Quantum Max Cut on a polyhedron of 13 triangles and 1 nonagon

On 12 qubits, hᵢⱼ = (1 − SWAPᵢⱼ)/2 projects on a singlet. Bound the top eigenvalue λ of Σ hᵢⱼ over the 24 edges 1–2, 1–9, 1–11, 2–3, 2–11, 3–4, 3–11, 3–12, 4–5, 4–12, 5–6, 5–12, 6–7, 6–10, 6–12, 7–8, 7–10, 8–9, 8–10, 9–10, 9–11, 10–11, 10–12, 11–12.

Bounds are rounded outwards (lower ones down, upper ones up). Percentages come from the printed bounds, and the share of λ that the matching achieves is rounded down.

Any state's score bounds λ from below. A maximum cut, {1,4,6,8,11,12} | {2,3,5,7,9,10}, misses 1–11, 2–3, 4–12, 6–12, 7–10, 9–10, 11–12, and scores 17/2 as a product state. Singlets on the matching 1–2, 3–12, 4–5, 6–10, 7–8, 9–11 leave 1/4 on the other edges, and score 6 + 18/4 = 10.5.

From above, a star of d edges has Σh ≤ (d+1)/2, so the positive parts of 2⟨h⟩ − 1 form a fractional matching. Its dual, yᵢ + yⱼ ≥ 1 with y = 1/2 on every vertex, gives λ ≤ (24 + 6)/2 = 15.

Squares of Hermitian operators are nonnegative, and expand by h² = h and {hᵢⱼ, hᵢₖ} = (hᵢⱼ + hᵢₖ − hⱼₖ)/2. Images are under the 6 symmetries generated by (1 2)(3 9)(4 8)(5 7)(10 12) and (1 4 7)(2 5 8)(3 6 9)(10 11 12).
  (6 − 4h₁,₂ − 3(h₁,₉ + h₁,₁₁))² = 36 − 20h₁,₂ − 16.5(h₁,₉ + h₁,₁₁) − 6(h₂,₉ + h₂,₁₁) − 4.5h₉,₁₁, weight 4, 6 images
  (10 − 4(h₁,₉ + h₈,₉) − 5(h₉,₁₀ + h₉,₁₁))² = 100 − 36(h₁,₉ + h₈,₉) − 42.5(h₉,₁₀ + h₉,₁₁) − 8h₁,₈ − 10(h₁,₁₀ + h₁,₁₁ + h₈,₁₀ + h₈,₁₁) − 12.5h₁₀,₁₁, weight 7, 3 images
  (3 − 2(h₁,₂ + h₁,₁₁ + h₂,₁₁))² = 9 − 6(h₁,₂ + h₁,₁₁ + h₂,₁₁), weight 26, 3 images
  (3 − 2(h₁₀,₁₁ + h₁₀,₁₂ + h₁₁,₁₂))² = 9 − 6(h₁₀,₁₁ + h₁₀,₁₂ + h₁₁,₁₂), weight 38
The weighted sum is ≥ 0, with constant 6×4×36 + 3×7×100 + 3×26×9 + 38×9 = 4008. Dropping non-edges, each coefficient of −h should reach 316:
  1–2, 4–5, 7–8: 2×4×20 + 26×6 = 316
  1–9, 2–3, 3–4, 5–6, 6–7, 8–9: 4×16.5 + 7×36 = 318
  1–11, 2–11, 4–12, 5–12, 7–10, 8–10: 4×16.5 + 4×6 + 7×10 + 26×6 = 316
  3–11, 3–12, 6–10, 6–12, 9–10, 9–11: 4×4.5 + 7×42.5 = 315.5, short by 0.5 each
  10–11, 10–12, 11–12: 7×12.5 + 38×6 = 315.5, short by 0.5 each
Since h ≤ 1, λ ≤ (4008 + 4.5)/316 < 12.6978.

Diagonalization certifies 11.87056 ≤ λ ≤ 11.87057. Measured from the lower end, the stars are 26% off and these squares 7.0%. At level k of a hierarchy, a semidefinite program finds the best sum of squares of degree-k polynomials in Paulis or swaps:
  Pauli level 1 (14 moments): λ ≤ 15.7180, 32% off
  swap level 1 (279 moments): λ ≤ 12.1119, 2.0% off
  Pauli level 2 (279 moments, 0.2 s): λ ≤ 11.9766, 0.89% off
  swap level 1 plus products of two edges (1632 moments, 7 s): λ ≤ 11.87057, <0.001% off

Uncertified ⟨h⟩ at swap level 1 (in brackets, the top eigenstate), for one edge of each symmetry class: 0.73 (0.75) on 1–2, 0.63 (0.58) on 1–9, 0.35 (0.33) on 1–11, 0.43 (0.46) on 3–11, 0.48 (0.47) on 10–11.

Total spin 6 scores 0. For each lower total spin S, the top eigenvalue, and its bound from swap level 1 with ⟨hS²⟩ = S(S+1)⟨h⟩ imposed:
  S = 5, irrep [11,1], dimension 12 − 1 = 11: x/2 ≈ 3.789, where x³ − 14x² + 55x − 48 = 0; bound 3.857
  S = 4, irrep [10,2], dimension 66 − 12 = 54: 6.524; bound 6.840
  S = 3, irrep [9,3], dimension 220 − 66 = 154: 8.604; bound 9.023
  S = 2, irrep [8,4], dimension 495 − 220 = 275: 10.086; bound 10.611
  S = 1, irrep [7,5], dimension 792 − 495 = 297: 11.236; bound 11.650
  S = 0, irrep [6,6], dimension 924 − 792 = 132: 11.871; bound 12.101
Only S = 0 has a bound reaching λ.

By the printed squares alone, the matching achieves 10.5/12.6978 ≥ 82.6% of λ.